Making a bootstrap see the offset charge of a loop of three Josephson junctions

Superconducting islands 1 and 2 and the ground, 0, are joined by the junctions 1–0, 1–2 and 2–0 (area 2). A junction of the default area, 1, has capacitance C and Josephson energy 0.5, in units of e²/2C. A further capacitance C joins 1–2. H = 4(n − g)ᵀc⁻¹(n − g) + V, where c is the capacitance matrix in units of C, nⱼ = −i ∂/∂φⱼ counts Cooper pairs, with no cut-off, the offset charges are g = (0.4, 0.5), and
  V = −0.5 cos φ₁ − cos φ₂ − 0.5 cos(φ₁ − φ₂).
Bound the ground energy E₀.

Bounds, including those on the charging energy, ε and the shift, are rounded outwards (lower ones down, upper ones up). Gaps and percentages come from the printed numbers.

Here c = [3, −2; −2, 4], so the charging energy at g = 0 is 2n₁² + 2n₁n₂ + 1.5n₂². With the offsets it is 2n₁² + 2n₁n₂ + 1.5n₂² − 2.6n₁ − 2.3n₂ + 1.095. With uⱼ = exp(iφⱼ), n − g has the same commutators as n, so squares alone can't prove more than the ground energy at g = 0. But charges are integers, which makes each of these products P nonnegative:
  n₁(n₁ − 1), n₂(n₂ − 1), (n₁ + n₂)(n₁ + n₂ − 1), (n₁ − n₂)(n₁ − n₂ + 1)

Subtracting
  0.6n₁(n₁ − 1)
leaves the charging energy 1.4n₁² + 2n₁n₂ + 1.5n₂² − 2n₁ − 2.3n₂ + 1.095, which is at least 0.139 for all real n. Its offset can only raise the energy, so E₀ ≥ 0.139 + min ε, where ε is the local energy of any exp F under 1.4n₁² + 2n₁n₂ + 1.5n₂² + V. Take
  F = 0.27 cos φ₁ + 0.39 cos φ₂ + 0.42 cos(φ₁ − φ₂)
  ∂₁F = −0.27 sin φ₁ − 0.42 sin(φ₁ − φ₂)
  ∂₂F = −0.39 sin φ₂ + 0.42 sin(φ₁ − φ₂)
  ε = −0.244485 − 0.2039 cos φ₁ − 0.46036 cos φ₂ + 0.05103 cos 2φ₁ + 0.1053 cos(φ₁ + φ₂) − 0.2273 cos(φ₁ − φ₂) + 0.114075 cos 2φ₂ + 0.04536 cos(2φ₁ − φ₂) + 0.0819 cos(φ₁ − 2φ₂) + 0.07938 cos(2φ₁ − 2φ₂)
A sum of squares proves ε ≥ −0.82, so E₀ ≥ −0.681. On the charge states (0, 0), (0, 1), (0, 2), (1, 0), (1, 1),
  H = [1.095, −0.5, 0, −0.25, 0; −0.5, 0.295, −0.5, −0.25, −0.25; 0, −0.5, 2.495, 0, −0.25; −0.25, −0.25, 0, 0.495, −0.5; 0, −0.25, −0.25, −0.5, 1.695],
and the vector (0.48, 1, 0.21, 0.67, 0.32) gives E₀ ≤ −0.29.

Level L imposes ⟨O†O⟩ ≥ 0 on products of up to L of V's exponentials, or up to L − 1 and one charge, and ⟨O†PO⟩ ≥ 0 on products of up to L − 1. The duals are checked exactly. The gap is the distance to the best upper bound, relative to the shift E₀(g) − E₀(0) ≈ 0.0967.

L | free moments | lower bound without P | with P | gap | seconds
1 | 20 | −0.727 | −0.681 | 2.7 | 0.03
2 | 98 | −0.53668 | −0.44298 | 0.23 | 0.4
3 | 248 | −0.5190 | −0.4234 | 0.028 | 10

A trial state with all |nⱼ| ≤ 15 gives E₀ ≤ −0.4207. At g = 0, the last bound without P and a similar trial state put E₀(0) in [−0.5190, −0.5174], so the shift lies in [0.0940, 0.0983]. At level 2 the heaviest term with P is about 0.60 O†PO, with P = n₁(n₁ − 1) and O ≈ 1 − 0.1u₁ + 0.2u₂ − 0.1u₂⁻¹ − 0.1u₁⁻¹ − 0.1u₁u₂⁻¹ − 0.1u₁⁻¹u₂, rounded to tenths and without any smaller terms.

kept at level 2 (selected cases) | lower bound | part of the full gain
no P | −0.53668 | 0%
only ⟨P⟩ ≥ 0 | −0.50801 | 30.6%
only single islands' P | −0.44341 | 99.5%
only P = n₁(n₁ − 1) | −0.45305 | 89.3%
only P = n₂(n₂ − 1) | −0.49644 | 42.9%
only P = (n₁ + n₂)(n₁ + n₂ − 1) | −0.53507 | 1.7%
everything | −0.44298 | 100%

The last optimum without P has ⟨n⟩ = g, and its least ⟨P⟩ is ⟨n₁(n₁ − 1)⟩ = −0.11, which no integer charge allows.

As the first offset varies:

g₁ | E₀, from level 2 and a trial state
0 | [−0.471, −0.455]
0.1 | [−0.472, −0.453]
0.2 | [−0.468, −0.444]
0.3 | [−0.458, −0.432]